Ground state of 9 particles with the logarithmic repulsion −ln r on a prolate spheroid

9 identical classical particles lie on the spheroid ρ² + (z/1.5)² = 1 (ρ is the distance from the z axis). Each of the 36 pairs adds v = −ln r, with r the straight-line distance. Enclose the lowest energy E₀ over all configurations.

Bounds are rounded outwards (lower ones down, upper ones up). Gaps come from the printed bounds.

The tangent in r² at r = 2.25 gives v ≥ −0.31094 − 0.098766r² (rounded outwards). All points lie in a ball of squared radius 2.25, so Σ_pairs r² ≤ 182.25, and E₀ ≥ −29.20. A regular 9-gon at ρ = 1 has the distances 0.684, 1.286, 1.732, 1.97. Unrounded, they give v = 0.380, −0.251, −0.549, −0.678, so E₀ ≤ −9.88.

The best of 600 numerical descents (point group D3h), with its particles grouped by place on the meridian, and with distances and energies from the unrounded positions:
particles | ρ | z | azimuths φ (°) | nearest r | Σv within
3 | 0.552 | 1.25 | 0 120 240 | 0.957 | 0.1323
3 | 1 | 0 | 60 180 300 | 1.522 | −1.6479
3 | 0.552 | −1.25 | 0 120 240 | 0.957 | 0.1323
Pairs between rows add −4.5890 (1 with 2), −8.6589 (1 with 3), −4.5890 (2 with 3). The total, verified and rounded up, gives E₀ ≤ −19.220.

Let K(x, x′) = Σ_m K_m(s, s′) cos m(φ − φ′), s being the place on the meridian. If each K_m is a positive semidefinite form in a few functions of s, then Σ_ij K, with i = j included, is a sum of squares. Subtracting it and sharing the one-body terms among the pairs gives E₀ ≥ 36 min [v − 2K(x, x′) + W(x) + W(x′)] with W = −K(x, x)/8. With functions adapted to the trial configuration above, a semidefinite program picks K at sampled positions, and the minimum is then bounded rigorously on small cells that cover all positions. Its dual, the relaxed optimum, is a pair distribution that no configuration need have. The table gives its (uncertified) particle count and mean z in zones cut midway between the rows above. Gaps are relative to 9a|v′(a)| = 9.00, with a = 0.957 the median nearest distance.
functions for m = 0, 1, … | relaxed optimum | lower bound | gap | seconds
4 1 | 4.45 at 1.11, 0.09 at 0.2, 4.46 at −1.11 | −22.05 | 31% | 5.9
4 3 1 | 2.43 at 1.49, 4.16 at ≈0, 2.41 at −1.49 | −20.62 | 16% | 6.3
7 4 3 2 | 2.94 at 1.2, 3.19 at −0.01, 2.87 at −1.22 | −19.365 | 1.6% | 7.3
9 7 5 4 3 1 | 2.75 at 1.21, 3.43 at 0.01, 2.82 at −1.2 | −19.245 | 0.28% | 7.1
12 10 9 7 6 5 3 1 | 3.06 at 1.16, 2.88 at ≈0, 3.06 at −1.16 | −19.237 | 0.19% | 11

Of the best kernel's gap of 0.017 (with shares from unrounded values), 63% is the trial's Σ_ij K, led by m = 0 (63%). Passing from sampled positions to whole cells loses 18%, and the rest is pairs above the minimum.

The number n of particles with |z| < 1.5 cos(11π/32) ≈ 0.707 is 3 in the trial and 2.98 in the best kernel's relaxed optimum. Adding up the table's zones by their means would give 2.88, but the cut runs through a zone. Once n is fixed, pairs with two, one or no particles there can have separate minima. For n = 3 a new kernel gives 3 × (−0.534287) + 18 × (−0.534306) + 15 × (−0.534336) ≥ −19.236. One more kernel is made for n = 0 to 2 together and one for n = 4 to 9 together (30 s in all), and each n takes the best bound from any kernel, the earlier ones included:
n | E, at least
0 to 1 | −19.235
2 to 3 | −19.236
4 | −19.235
5 | −19.234
6 | −19.232
7 | −19.230
8 | −19.229
9 | −19.227
No value of n is ruled out. In all, −19.236 ≤ E₀ ≤ −19.220, a gap of 0.18% against the tangent's 111%.